An electron around a charged core in a ring with a magnetic field and a Robin wall: local-energy bounds

In effective atomic units, H = ½(−i∇ + A)² − 1/r acts in the 2D continuum region 1 < r < 2, with ∂ψ/∂r = 2ψ at r = 1 and ψ = 0 at r = 2. The vector potential A_φ = ½r describes a uniform field B = 1. States go as e^(imφ). Bound E, the lowest level with m = −1, from both sides. Levels are counted within that sector.

Bounds, including intermediate ones, are rounded outwards (lower ones down, upper ones up). Gaps and shortfalls come from the printed numbers.

Here ½(m/r + A_φ)² = 0.5/r² − 0.5 + 0.125r². Since −1/r − 0.5 + 0.125r² ≥ −1.375, and the lowest level without it is at least 3.044, E ≥ 1.669.

Put r = 1 + x and write the radial function as f(x). On 0 < x < 1,
  Hf = [−(4 + 8x + 4x²)f″ − (4 + 4x)f′ − (7 + 12x − 2x² − 4x³ − x⁴)f]/(8 + 16x + 8x²).
The boundary conditions are f′(0) = 2f(0) and f(1) = 0. If f > 0 inside, E lies between the extremes of the local energy e = Hf/f (Barta). For e to stay finite, f needs f″(1) = −½f′(1).

For f = a₀ + a₁x + a₂x² + a₃x³ that means 2a₀ − a₁ = 0, a₀ + a₁ + a₂ + a₃ = 0 and a₁ + 6a₂ + 15a₃ = 0, so f = 9 + 18x − 43x² + 16x³ = (1 − x)(9 + 27x − 16x²). Then e = (209 + 551x + 382x² + 282x³ + 85x⁴ − 37x⁵ − 16x⁶)/(72 + 360x + 376x² − 40x³ − 128x⁴), which is least near x = 0.52 and greatest at x = 0, so 1.85 ≤ E ≤ 209/72.

Degree 5 allows:
  f = (1 − x)(12 + 36x − 11x² − 15x³ + 6x⁴) = 12 + 24x − 47x² − 4x³ + 21x⁴ − 6x⁵,
  f′ = 24 − 94x − 12x² + 84x³ − 30x⁴,
  f″ = −94 − 24x + 252x² − 120x³,
  (8 + 16x + 8x²)·Hf = 196 + 816x + 49x² − 1040x³ − 349x⁴ + 218x⁵ + 51x⁶ + 68x⁷ − 3x⁸ − 6x⁹,
  e = (196 + 1012x + 1061x² + 21x³ − 328x⁴ − 110x⁵ − 59x⁶ + 9x⁷ + 6x⁸)/(96 + 480x + 584x² − 8x³ − 280x⁴ − 24x⁵ + 48x⁶).
Expand both polynomials in x^j(1 − x)^(8 − j):
j | numerator | denominator | ratio
0 | 196 | 96 | 2.0417
1 | 2580 | 1248 | 2.0673
2 | 13633 | 6632 | 2.0556
3 | 38615 | 18952 | 2.0375
4 | 64832 | 31960 | 2.0285
5 | 66404 | 32632 | 2.0349
6 | 40508 | 19744 | 2.0517
7 | 13372 | 6496 | 2.0585
8 | 1808 | 896 | 2.0179
The denominators are positive, so f has no other zero and e is a weighted mean of the ratios. Rows 8 and 1, rounded outwards, prove 2.0178 ≤ E ≤ 2.0674. Subdivision sharpens that to 2.0178 ≤ E ≤ 2.0547, with e least at x = 1.

The next level in the sector is Δ ≈ 10.5 higher. Polynomials fitted to flatten e about a numerical solution's energy, checked exactly, give:
degree | lower | upper | gap/Δ | seconds
5 | 2.035 | 2.054 | 0.0018 | 0.008
7 | 2.0439 | 2.0451 | 1.1e-4 | 0.01
9 | 2.044487 | 2.044519 | 3.0e-6 | 0.02
11 | 2.0445024 | 2.0445043 | 1.8e-7 | 0.03

At E ≈ 2.045 the eigenfunction's series begins 1 + 2x − 3.92x² − 0.223x³ + 1.33x⁴ + 0.185x⁵, and f/12 begins 1 + 2x − 3.92x² − 0.333x³ + 1.75x⁴ − 0.5x⁵. The printed f of degree 5 has ⟨r⟩ ≈ 1.374, against 1.374 for the eigenfunction (both uncertified). Its bounds are 0.0035 Δ apart, while its mean energy is only 1.4e-7 Δ above E (from unrounded values). The comparison bound falls short of the best upper bound by 0.036 Δ (potential's minimum).

Local-energy bounds on the lowest level at five values of m:
m | lower | upper
1 | 3.044 | 3.045
0 | 2.259 | 2.260
−1 | 2.044 | 2.045
−2 | 2.390 | 2.391
−3 | 3.273 | 3.274
So E lies below every level of m = 1, 0, −2 and −3.